How much frustration a ferromagnet on the frustrated bilayer dice lattice survives, J = (−1, −0.5, −0.5, J₄)

Spins 1/2 sit on the infinite frustrated bilayer dice lattice. Its 2D cell has six sites (A1, A2, B1 to B4), and B1(−1,0) is B1 shifted by (−1,0) cells. Each cell's 27 bonds form four symmetry classes:
class 1, J₁ = −1: A1–B1, A1–B1(−1,0), A1–B1(−1,1), A1–B2, A1–B2(−1,0), A1–B2(0,−1), A2–B3, A2–B3(−1,0), A2–B3(0,−1), A2–B4, A2–B4(−1,0), A2–B4(−1,1) (in a layer, making separate nets)
class 2, J₂ = −0.5: B1–B4, B2–B3 (rungs, making dimers)
class 3, J₃ = −0.5: A1–A2 (rungs, making dimers)
class 4, J₄ > 0: A1–B3, A1–B3(−1,0), A1–B3(0,−1), A1–B4, A1–B4(−1,0), A1–B4(−1,1), A2–B1, A2–B1(−1,0), A2–B1(−1,1), A2–B2, A2–B2(−1,0), A2–B2(0,−1) (diagonals between the layers, making separate nets)
H = Σ J Sᵢ·Sⱼ counts each bond once, with ħ = 1. Bound J₄*, the largest J₄ at which the fully polarized state is a ground state.

Bounds, including the single magnon's threshold, are rounded outwards (lower ones down, upper ones up). Gaps come from the printed bounds, but the figure after “at least” is the exact difference, rounded down.

Let p₁, p₂, p₃, p₄ average the singlet projector Π = 1/4 − S·S by class. A cell's energy exceeds the polarized state's by 12p₁ + p₂ + 0.5 p₃ − 12J₄p₄. Three spins obey aΠ₁₂ + bΠ₂₃ ≥ Π₁₃/(1/a + 1/b) for a, b > 0, like conductances in series. The path A1–B2–B3 spans a class-4 bond. Sharing each ferromagnetic coupling among that path's symmetry copies gives 1 to its one class-1 bond and 1/12 to its one class-2 bond. So J₄* ≥ 1/(1 + 12) = 1/13.

To test a magnon, tilt the spins by small angles proportional to u = 0, 1, 0, 0, 1, 1 on A1, A2, B1, B2, B3, B4 in every cell. A bond's Π is then proportional to (Δu)², and by class Σ(Δu)² is 0, 2 × 1² = 2, 1 and 12 × 1² = 12. So J₄* ≤ (0.5 × 2 + 0.5 × 1)/12 = 1/8 = 0.125.

Each of these optimized states lies below the polarized one for J₄ over its entry, by interval arithmetic.
state | J₄* ≤
one magnon, with Bloch phases (0°, 0°) per cell | 0.124
six unentangled spins, repeated by (1,0) (0,1), with p₄ = 0.50 | 0.126
one 16-site and one 2-site cluster, repeated by (1,1) (1,−2), with p₄ = 0.50 | 0.118
one 16-site and one 2-site cluster joined by three 4-site and two 3-site gates, repeated by (1,0) (1,−3), with p₄ = 0.50 | 0.118
A search for compact bound states of two, three or four magnons found none that beats one magnon.

Spread the coefficients of 12p₁ + p₂ + 0.5 p₃ − 12J₄p₄ over a cluster to make an operator W, perhaps with added terms whose weights cancel over equivalent places. If W ≥ 0, then summing its symmetry copies shows that no state lies below the polarized one, so J₄* ≥ J₄. Here are six of 48 clusters tried with tuned weights, each the best trade-off of bound and simplicity in its size range, except one, picked as a weaker contrast:
I, B1 with five of its seven neighbours: B1, A1, B4, A2, A1(1,0), A1(1,−1)
II, a class-3 bond with six of its twelve neighbours: A1, A2, B2, B2(0,−1), B3, B3(0,−1), B1(−1,0), B1(−1,1)
III, a tetrahedron with four of its 14 neighbours: A1, A2, B2, B3, B2(−1,0), B2(0,−1), B3(−1,0), B3(0,−1)
IV, A1 with ten of its 13 neighbours: A1, B2(−1,0), A2, B3(−1,0), B1, B2, B2(0,−1), B3, B3(0,−1), B1(−1,0), B1(−1,1)
V, B1 with six of its seven neighbours and six further sites: B1, A1, A1(1,0), A1(1,−1), A2, A2(1,0), A2(1,−1), B2, B2(0,−1), B2(1,−1), B3, B3(0,−1), B3(1,−1)
VI, a class-3 bond with its twelve neighbours: A1, A2, B1, B2, B3, B4, B1(−1,0), B2(−1,0), B2(0,−1), B3(−1,0), B3(0,−1), B4(−1,0), B1(−1,1), B4(−1,1)
The table has the best J₄ at which a search by Newton's method certified each, to 0.001, with the number of free weights in brackets.
cluster | sites | equal weights | tuned weights | added pair terms | added four-site terms | gap relative to 0.118 | seconds
I | 6 | 0.114 | 0.115 (4) | 0.115 (5) | 0.115 (10) | 2.5% | 0.2
II | 8 | 0.111 | 0.115 (4) | 0.115 (6) | 0.115 (30) | 2.5% | 0.6
III | 8 | 0.115 | none free | none free | none free | 2.5% | 0.2
IV | 11 | 0.111 | 0.116 (4) | 0.116 (6) | 0.116 (52) | 1.7% | 2
V | 13 | 0.115 | 0.116 (4) | 0.116 (8) | not run | 1.7% | 2
VI | 14 | 0.116 | none free | none free | not run | 1.7% | 0.6

At J₄ = 0.11, number the sites of I from 1 to 6 and share out these weights evenly:
Π, class 1, total 12: 5.4 over 1–2; 1.2 over 1–5, 1–6; 5.4 over 3–4
Π, class 2, total 1: 1 over 1–3
Π, class 3, total 0.5: 0.5 over 2–4
Π, class 4, total −1.32: −0.52 over 1–4; −0.6 over 2–3; −0.2 over 3–5, 3–6
Interval Cholesky factorization proves W ≥ 0.039 outside the polarized multiplet, where it vanishes, so J₄* ≥ 0.11. The table's 0.115 comes from a separate certificate at that J₄, with the weights tuned to seven decimals.

The best lower bound is the table's entry for IV with tuned weights, whose certificate isn't printed. So 0.116 ≤ J₄* ≤ 0.118. The two sides are only 0.002 apart. The softest single magnon found would put the threshold at 0.124, which the state of one 16-site and one 2-site cluster proves too high by at least 0.005.